Be³⁺ in an anisotropic trap, m = 1: a lower bound from the local energy, built term by term

An electron moves at distance r from a charge 4 fixed at the origin, and at distance ρ from the z axis. A harmonic trap centred on the origin has frequency 10 along z and 30 across. E is the lowest level with angular momentum 1 about the z axis. In atomic units
  H = −∇²/2 + V, with V = −4/r + 450ρ² + 50z².
A large variational calculation gives E ≈ 49.7935 (computed). The task is to prove a lower bound without a basis set.

The configurations are 0 ≤ ρ ≤ r, and V = −4/r + 50r² + 400ρ². The lowest state is unique and has no nodes beyond those that its symmetry forces, so it is χ times a function of r and ρ, where χ = x + iy. As ∇²χ = 0, ∇²(χf) = χΔf, where Δf = ∇²f + 2∇χ·∇f/χ. Then
  |∇r|² = 1, |∇ρ|² = 1, ∇r·∇ρ = ρ/r, Δr = 4/r, Δρ = 3/ρ.

The local energy of φ = χ exp(−S) is
  W = Hφ/φ = V + ΔS/2 − |∇S|²/2.
For any state ψ of this form, integration by parts gives ⟨ψ|H − W|ψ⟩ = ∫|∇ψ − ψ∇φ/φ|²/2 ≥ 0, so E ≥ inf W (Barta's inequality). Here S must be finite inside the region. It may have cusps, but no kink across a surface, which would add a delta function to W. W is concave in the coefficients of S, so optimizing them is a convex problem with one constraint for each configuration, and only a few constraints are active. Adding a multiple of f to S changes W at the rate Δf/2 − ∇S·∇f. It can raise the best bound by at most its coefficient times the sum of these rates, weighted by the active constraints' Lagrange multipliers. Limits are for ε → 0⁺. Where W diverges, the constraint is that its leading coefficient is not negative, and the rates are those of that coefficient. The rates use the printed coefficients. Multipliers and optimized values are only computed. The multipliers add up to 1, apart from those where W diverges, and negligible ones are left out. “Proved” means that W ≥ the bound, with its denominators cleared, was verified rigorously for all configurations by Bernstein subdivision. Proved bounds are rounded down, and the gaps and their percentages come from the bounds and E as printed.

Start with S = αr, for which
  W = 2(α − 2)/r − α²/2 + 50r² + 400ρ².
With α = 5, E ≥ 10 is proved, which leaves a gap of 40 to the computed E.
At the optimum, the active constraint is:
  (1) r = 0.39, ρ = 0 (along the axis): W = −α²/2 + 200α/39 − 20681/7800, multiplier 1
Constraint (1) lies on ρ = 0, where
  W = 2(α − 2)/r − α²/2 + 50r².

Each new term comes from a scan of simple ones, with constants sized from the variational wave function. Every candidate in turn is added, with all the coefficients roughly optimized, and one is picked by how much of the gap it closes, with a penalty for a long Δf. The other candidates shown are sampled afterwards, favouring those that gain, but leaving out any that beat it or nearly tie. Pairs of the candidates shown are tried too, though some may be skipped. A pair is kept only if it looks clearly better than those tried that include the term picked and have no tiny coefficient. The search also tries dropping a term that it added earlier, or changing any constant in it. These tries are reported only when they are adopted.

Round 1. About 80 candidates are tried for a term βf, including these:
  f = rρ²/(0.1 + r²), Δf = 8r/(0.1 + r²) + 8ρ²/(r(0.1 + r²)) − 22rρ²/(0.1 + r²)² + 8r³ρ²/(0.1 + r²)³.
  f = (r² − ρ²)²/(0.3 + r)³, Δf = 12000(9r − 30r² + 90ρ² − 100r³ + 200rρ²)(r² − ρ²)/(r(3 + 10r)⁵).
  f = rρ²/(0.1 + r), Δf = 8r/(0.1 + r) + 8ρ²/(r(0.1 + r)) − 10ρ²/(0.1 + r)² + 2rρ²/(0.1 + r)³.
  f = (r² − ρ²)²/(0.1 + r)³, Δf = 12000(r − 10r² + 30ρ² − 100r³ + 200rρ²)(r² − ρ²)/(r(1 + 10r)⁵).
  f = r² − ρ², Δf = 2.
With all the coefficients optimized again:
  f | rate at (1) | best β | bound
  rρ²/(0.1 + r²) | 6.2 | 5.4 | 43
  (r² − ρ²)²/(0.3 + r)³ | −3.1 | −11 | 30
  rρ²/(0.1 + r) | 3.2 | 13 | 46
  (r² − ρ²)²/(0.1 + r)³ | −9.9 | −3.2 | 32
  r² − ρ² | −2.9 | −5.0 | 25
Keep rρ²/(0.1 + r), so that S = αr + βrρ²/(0.1 + r).
With β = 13 and α = 3.6, E ≥ 46.1 is proved, which leaves a gap of 3.7.
At the optimum, the active constraints are:
  (1) r = 0.318, ρ = 0.318 (perpendicular to the axis): multiplier 0.56
  (2) r = 0.216, ρ = 0 (along the axis): multiplier 0.44
Constraint (1) lies on r = ρ, where
  W = 2(α − 2)/ρ + 450ρ² + 8βρ/(0.1 + ρ) − 5βρ²/(0.1 + ρ)² + βρ³/(0.1 + ρ)³ − (α + 3βρ²/(0.1 + ρ) − βρ³/(0.1 + ρ)²)²/2.

Round 2. About 80 candidates are tried for a term γf, including these:
  f = r(r² − ρ²)/(0.1 + r), Δf = 20(5r² − 4ρ² + 50r³ − 30rρ² + 100r⁴)/(r(1 + 10r)³).
  f = r(r² − ρ²)/(0.3 + r), Δf = 10r/(0.3 + r) − 8ρ²/(r(0.3 + r)) − 10r²/(0.3 + r)² + 10ρ²/(0.3 + r)² + 2r³/(0.3 + r)³ − 2rρ²/(0.3 + r)³.
  f = ρ³/r², Δf = 15ρ/r² − 14ρ³/r⁴.
  f = ρ⁴/(0.1 + r)², Δf = 24ρ²/(0.1 + r)² − 24ρ⁴/(r(0.1 + r)³) + 6ρ⁴/(0.1 + r)⁴.
  f = r²/(0.03 + r²), Δf = 10/(0.03 + r²) − 18r²/(0.03 + r²)² + 8r⁴/(0.03 + r²)³.
With all the coefficients optimized again:
  f | rates at (1), (2) | weighted sum | best γ | bound
  r(r² − ρ²)/(0.1 + r) | 0.76, 0.17 | 0.50 | 3.0 | 47.0
  r(r² − ρ²)/(0.3 + r) | 0.51, 0.45 | 0.48 | 4.5 | 48.1
  ρ³/r² | −9.1, 0 | −5.1 | −0.10 | 46.4
  ρ⁴/(0.1 + r)² | −2.2, 0 | −1.2 | −1.9 | 47.4
  r²/(0.03 + r²) | −8.5, 5.2 | −2.5 | −0.31 | 46.8
Keep r(r² − ρ²)/(0.3 + r), so that S = αr + βrρ²/(0.1 + r) + γr(r² − ρ²)/(0.3 + r).
With γ = 4.5, β = 13.8 and α = 3.23, E ≥ 48.09 is proved, which leaves a gap of 1.7.
At the optimum, the active constraints are:
  (1) r = 0.21, ρ = 0 (along the axis): multiplier 0.57
  (2) r = 0.38, ρ = 0.38 (perpendicular to the axis): multiplier 0.38
  (3) r = 0.7, ρ = 0 (along the axis): multiplier 0.05

Round 3. About 80 candidates are tried for a term δf, including these:
  f = ρ²/(r(0.1 + r)), Δf = 8/(r(0.1 + r)) − 6ρ²/(r³(0.1 + r)) − 6ρ²/(r²(0.1 + r)²) + 2ρ²/(r(0.1 + r)³).
  f = rρ²/(0.3 + r), Δf = 8r/(0.3 + r) + 8ρ²/(r(0.3 + r)) − 10ρ²/(0.3 + r)² + 2rρ²/(0.3 + r)³.
  f = ρ²/(0.05 + ρ²), Δf = 160/(1 + 20ρ²)³.
  f = ρ²/(0.1 + r), Δf = 8/(0.1 + r) − 8ρ²/(r(0.1 + r)²) + 2ρ²/(0.1 + r)³.
  f = ln(0.5 + ρ), Δf = 3/(ρ(0.5 + ρ)) − 1/(0.5 + ρ)². It makes εW → 3δ at r = 0.2 + ε, ρ = ε, so δ ≥ 0.
  f = (r² − ρ²)/(0.1 + r)², Δf = 2/(0.1 + r)² − 16r/(0.1 + r)³ + 16ρ²/(r(0.1 + r)³) + 6r²/(0.1 + r)⁴ − 6ρ²/(0.1 + r)⁴.
  f = ρ²/r, Δf = 8/r − 6ρ²/r³.
With all the coefficients optimized again:
  f | rates at (1), (2), (3) | weighted sum | best δ | bound
  ρ²/(r(0.1 + r)) | 61, −9.5, 7.1 | 32 | 0.045 | 49.28
  rρ²/(0.3 + r) | 1.6, −3.3, 2.8 | −0.20 | −3.5 | 48.42
  ρ²/(0.05 + ρ²) | 80, −11, 80 | 45 | 0.059 | 49.11
  ρ²/(0.1 + r) | 13, −8.8, 5 | 4.3 | 0.28 | 48.78
  ln(0.5 + ρ) | +∞, −10, +∞ | +∞ | 0.15 | 49.15
  (r² − ρ²)/(0.1 + r)² | −38, 4.3, −8.1 | −20 | −0.081 | 49.18
  ρ²/r | 19, −9.8, 5.7 | 7.4 | 0.19 | 49.00
Keep ρ²/(r(0.1 + r)), so that S = αr + βrρ²/(0.1 + r) + γr(r² − ρ²)/(0.3 + r) + δρ²/(r(0.1 + r)).
With δ = 0.045, γ = 4.82, β = 14.3 and α = 2.693, E ≥ 49.27 is proved, which leaves a gap of 0.52.
At the optimum, the active constraints are:
  (1) r = 0.28, ρ = 0.28 (perpendicular to the axis): multiplier 0.74
  (2) r = 0.18, ρ = 0.01 (at 3° to the axis): multiplier 0.15
  (3) r = 0.15, ρ = 0.15 (perpendicular to the axis): multiplier 0.1
  (4) r = 1.5, ρ = 0 (along the axis): multiplier 0.01

Round 4. About 80 candidates are tried for a term ηf, including these:
  f = ρ³/(0.3 + r)², Δf = 15ρ/(0.3 + r)² − 20ρ³/(r(0.3 + r)³) + 6ρ³/(0.3 + r)⁴.
  f = ρ⁶/r⁵, Δf = 48ρ⁴/r⁵ − 50ρ⁶/r⁷.
  f = (r² − ρ²)²/(1 + r)², Δf = 6(2r + 4ρ² − r³ + 3rρ²)(r² − ρ²)/(r(1 + r)⁴).
  f = r² − ρ².
  f = r(r² − ρ²)/(1 + r), Δf = 2(5r² − 4ρ² + 5r³ − 3rρ² + r⁴)/(r(1 + r)³).
With all the coefficients optimized again:
  f | rates at (1), (2), (3), (4) | weighted sum | best η | bound
  ρ³/(0.3 + r)² | −1.7, 0.32, 1.8, 0 | −1.0 | −0.53 | 49.49
  ρ⁶/r⁵ | −13, 0.0013, −13, 0 | −11 | −0.017 | 49.36
  (r² − ρ²)²/(1 + r)² | 0, 0.044, 0, −24 | −0.23 | −2.9 | 49.68
  r² − ρ² | 1, −0.27, 1, −46 | 0.34 | 1.0 | 49.44
  r(r² − ρ²)/(1 + r) | 0.22, 0.37, 0.13, −33 | −0.099 | −2.8 | 49.49
Keep (r² − ρ²)²/(1 + r)², so that S = αr + βrρ²/(0.1 + r) + γr(r² − ρ²)/(0.3 + r) + δρ²/(r(0.1 + r)) + η(r² − ρ²)²/(1 + r)².
With η = −3, δ = 0.0447, γ = 5.69, β = 14.3 and α = 2.704, E ≥ 49.673 is proved, which leaves a gap of 0.12.
At the optimum, the active constraints are:
  (1) r = 0.272, ρ = 0.272 (perpendicular to the axis): multiplier 0.44
  (2) r = 0.2, ρ = 0.11 (at 33° to the axis): multiplier 0.24
  (3) r = 0.49, ρ = 0.333 (at 43° to the axis): multiplier 0.2
  (4) r = 0.15, ρ = 0.15 (perpendicular to the axis): multiplier 0.12

Round 5. About 70 candidates are tried for a term ζf, including these:
  f = rρ²/(0.3 + r²), Δf = 8r/(0.3 + r²) + 8ρ²/(r(0.3 + r²)) − 22rρ²/(0.3 + r²)² + 8r³ρ²/(0.3 + r²)³.
  f = r/(0.2 + ρ²), Δf = 20(1 − 10r² + 5ρ²)/(r(1 + 5ρ²)³).
  f = (r² − ρ²)²/r², Δf = −6 + 24ρ²/r² − 18ρ⁴/r⁴.
Two more from the sample are left out, because their weighted sums of rates are unreliable.
With all the coefficients optimized again:
  f | rates at (1), (2), (3), (4) | weighted sum | best ζ | bound
  rρ²/(0.3 + r²) | −0.385, 2.20, −2.92, 2.20 | 0.039 | no gain (meaning under about 1% of what is left to gain)
  r/(0.2 + ρ²) | −6.4, 8.6, −3.7, 22 | 1.1 | 0.024 | 49.695
  (r² − ρ²)²/r² | 0, −0.76, −0.11, 0 | −0.20 | no gain
Keep r/(0.2 + ρ²), so that S = αr + βrρ²/(0.1 + r) + γr(r² − ρ²)/(0.3 + r) + δρ²/(r(0.1 + r)) + η(r² − ρ²)²/(1 + r)² + ζr/(0.2 + ρ²).
With ζ = 0.02, η = −3.1, δ = 0.0442, γ = 5.78, β = 14.46 and α = 2.601, E ≥ 49.693 is proved, which leaves a gap of 0.10.
At the optimum, the active constraints are:
  (1) r = 0.244, ρ = 0.244 (perpendicular to the axis): multiplier 0.49
  (2) r = 0.206, ρ = 0.168 (at 55° to the axis): multiplier 0.25
  (3) r = 0.56, ρ = 0.4 (at 46° to the axis): multiplier 0.15
  (4) r = 0.213, ρ = 0 (along the axis): multiplier 0.11

Round 6. About 70 candidates are tried for a term κf, including these:
  f = ρ, Δf = 3/ρ. It makes εW → 3κ/2 at r = 0.2 + ε, ρ = ε, so κ ≥ 0.
  f = ln(0.1 + r² − ρ²), Δf = 2/(0.1 + r² − ρ²) − 4r²/(0.1 + r² − ρ²)² + 4ρ²/(0.1 + r² − ρ²)².
  f = (r² − ρ²)/(0.1 + r)².
  f = ln(0.1 + r²), Δf = 10/(0.1 + r²) − 4r²/(0.1 + r²)².
One more from the sample is left out, because its weighted sum of rates is unreliable.
With all the coefficients optimized again:
  f | rates at (1), (2), (3), (4) | weighted sum | best κ | bound
  ρ | −2.3, 3.0, −8.6, +∞ | +∞ | no gain
  ln(0.1 + r² − ρ²) | 10, 1.7, −17, −9.0 | 1.8 | 0.0099 | 49.708
  (r² − ρ²)/(0.1 + r)² | 8.5, −3.5, 1.2, −37 | −0.6 | −0.041 | 49.706
  ln(0.1 + r²) | 0.93, 13, −25, 19 | 2.0 | 0.017 | 49.714
Keep ln(0.1 + r²), so that S = αr + βrρ²/(0.1 + r) + γr(r² − ρ²)/(0.3 + r) + δρ²/(r(0.1 + r)) + η(r² − ρ²)²/(1 + r)² + ζr/(0.2 + ρ²) + κ ln(0.1 + r²).
With κ = 0.017, ζ = 0.03, η = −3.5, δ = 0.0442, γ = 5.83, β = 14.53 and α = 2.5, E ≥ 49.712 is proved, which leaves a gap of 0.082.

In all, S = 2.5r + 14.53rρ²/(0.1 + r) + 5.83r(r² − ρ²)/(0.3 + r) + 0.0442ρ²/(r(0.1 + r)) − 3.5(r² − ρ²)²/(1 + r)² + 0.03r/(0.2 + ρ²) + 0.017 ln(0.1 + r²)
gives E ≥ 49.712. The gap is 0.20% of the first one. Optimized, all the terms give 49.714, and leaving out one that was added earlier would give:
  without rρ²/(0.1 + r): 45.7
  without r(r² − ρ²)/(0.3 + r): 47.88
  without ρ²/(r(0.1 + r)): 48.39
  without (r² − ρ²)²/(1 + r)²: 49.42
  without r/(0.2 + ρ²): 49.685